Consistent marginals for the spin-(½, 3/2) XXZ chain with a field along x

Each cell n ∈ ℤ has spins aₙ and bₙ of lengths ½ and 3/2 (ħ = 1), and

H = Σₙ [aˣₙbˣₙ + aʸₙbʸₙ + bˣₙaˣₙ₊₁ + bʸₙaʸₙ₊₁ − 0.5 (aᶻₙbᶻₙ + bᶻₙaᶻₙ₊₁) − 0.25 (aˣₙ + bˣₙ)].

Bound the ground-state energy per cell, e, by requiring a cluster's density matrix to look translation invariant.

Gaps and percentages come from the printed, rounded numbers, unless stated otherwise.

On the consecutive sites b₁, a₂, b₂, a₃, b₃ (written b₁…b₃), sharing each term equally among its copies gives

K = (1/2) (aˣ₂bˣ₂ + aʸ₂bʸ₂ + aˣ₃bˣ₃ + aʸ₃bʸ₃ + bˣ₁aˣ₂ + bʸ₁aʸ₂ + bˣ₂aˣ₃ + bʸ₂aʸ₃) − (1/4) (aᶻ₂bᶻ₂ + aᶻ₃bᶻ₃ + bᶻ₁aᶻ₂ + bᶻ₂aᶻ₃) − (1/8) (aˣ₂ + aˣ₃) − (1/12) (bˣ₁ + bˣ₂ + bˣ₃),

whose translates add up to H. The lowest of the 256 levels of K is −1.811571. So e ≥ −1.81158 (bounds are verified and rounded outwards). Averaged over translations, the true state has the same reduced density matrix (marginal) on b₁a₂b₂ and b₂a₃b₃, and minimizing ⟨K⟩ under that condition raises the bound to −1.80500. To see what matters, each row below requires one more operator to have the same mean on all its copies in the cluster. Each was picked for its gain and simplicity, from up to 13 tried at that step.

operator | copies' means in the previous optimal density matrix | e ≥ | part of the full gain so far | lost if only this row is dropped (from unrounded values)
(bˣₙ)² | 2.137, 2.087, 2.137 | −1.80974 | 28% | under 0.1%
aˣₙbˣₙ + aʸₙbʸₙ | −0.807, −0.851 | −1.80666 | 75% | 26%
bˣₙ(bᶻₙ₊₁)² | 0.94, 0.85 | −1.80606 | 84% | under 0.1%
bˣₙ | 1.418, 1.415, 1.422 | −1.80555 | 92% | 6%
bʸₙaʸₙ₊₁ | −0.161, −0.144 | −1.80520 | 97% | 4%
(bᶻₙ)² | 0.643, 0.657, 0.655 | −1.80508 | 99% | 2%

The multipliers of these conditions add terms that cancel between translates. Rounded, they give the certificate

K′ = 0.62 (aˣ₂bˣ₂ + aʸ₂bʸ₂) + 0.38 (aˣ₃bˣ₃ + aʸ₃bʸ₃) + 0.5 (bˣ₁aˣ₂ + bʸ₁aʸ₂) + 0.5 (bˣ₂aˣ₃ + bʸ₂aʸ₃) − 0.25 aᶻ₂bᶻ₂ − 0.25 aᶻ₃bᶻ₃ − 0.25 bᶻ₁aᶻ₂ − 0.25 bᶻ₂aᶻ₃ − 0.125 aˣ₂ − 0.125 aˣ₃ − 0.31 bˣ₂ + 0.06 bˣ₃ + 0.01 (bˣ₁)² − 0.01 (bˣ₃)² + 0.01 bˣ₁(bᶻ₂)² − 0.01 bˣ₂(bᶻ₃)² − 0.04 bʸ₁aʸ₂ + 0.04 bʸ₂aʸ₃ − 0.02 (bᶻ₁)² + 0.04 (bᶻ₂)² − 0.02 (bᶻ₃)².

The lowest of the 256 levels of K′ is −1.805514. So e ≥ −1.80552. The last row's −1.80508 uses the multipliers before rounding, and the full −1.80500 uses all the conditions, in separate certificates.

Matrix-product states of bond dimension χ give e ≤ −1.7979 (χ = 2) and −1.7989 (χ = 4 to 32). The best product state found has −1.7500, so the correlation energy is about 0.0489. The table's three lower bounds impose no condition, equal means for the terms of H, and equal marginals. The gap from the third to −1.7989 is given relative to the correlation energy.

best cluster tried of each length | states | no condition | terms of H | marginals | gap | time
b₁a₂b₂ | 32 | −1.828 | −1.828 | −1.828 | 60% | 0.02 s
a₁…b₂ | 64 | −1.829 | −1.815 | −1.815 | 33% | 0.05 s
b₁…b₃ | 256 | −1.81158 | −1.8058 | −1.80500 | 12% | 2 s

Hence −1.80500 ≤ e ≤ −1.7989. The lower bound comes from the marginals on b₁…b₃, by a separate certificate that is not printed. On b₁…b₃, operators outside H close 12% of the gap left at −1.8058.

uncertified mean (a selection) | optimum on 5 spins | trial state
aˣₙbˣₙ + aʸₙbʸₙ | −0.824 | −0.817
bˣₙaˣₙ₊₁ + bʸₙaʸₙ₊₁ | −0.824 | −0.817
aᶻₙbᶻₙ | −0.083 | −0.079
bᶻₙaᶻₙ₊₁ | −0.083 | −0.079
aˣₙ | −0.456 | −0.469
bˣₙ | 1.420 | 1.446
(bˣₙ)² | 2.116 | 2.158
bˣₙ(bᶻₙ₊₁)² | 0.926 | 0.957

The optimum has entropy under 0.01 bits on b₁…b₃ but 0.38 on b₁a₂b₂, a drop that no translation-invariant state can have.

With coefficient g on O = aˣₙ + bˣₙ, equal marginals within b₁…b₃ and freshly optimized trial states with χ ≤ 16 give:

g | e ≥ | e ≤ | product state | gap | ⟨O⟩ at the optimum | in the trial state
−0.125 | −1.6864 | −1.6776 | −1.6250 | 17% | 0.927 | 0.961
−0.25 | −1.80500 | −1.7989 | −1.7500 | 12% | 0.964 | 0.977
−0.375 | −1.9265 | −1.9216 | −1.8750 | 11% | 0.978 | 0.985
−0.5 | −2.0493 | −2.0450 | −2.0000 | 9.6% | 0.985 | 0.989
−0.75 | −2.2967 | −2.2929 | −2.2500 | 8.9% | 0.993 | 0.994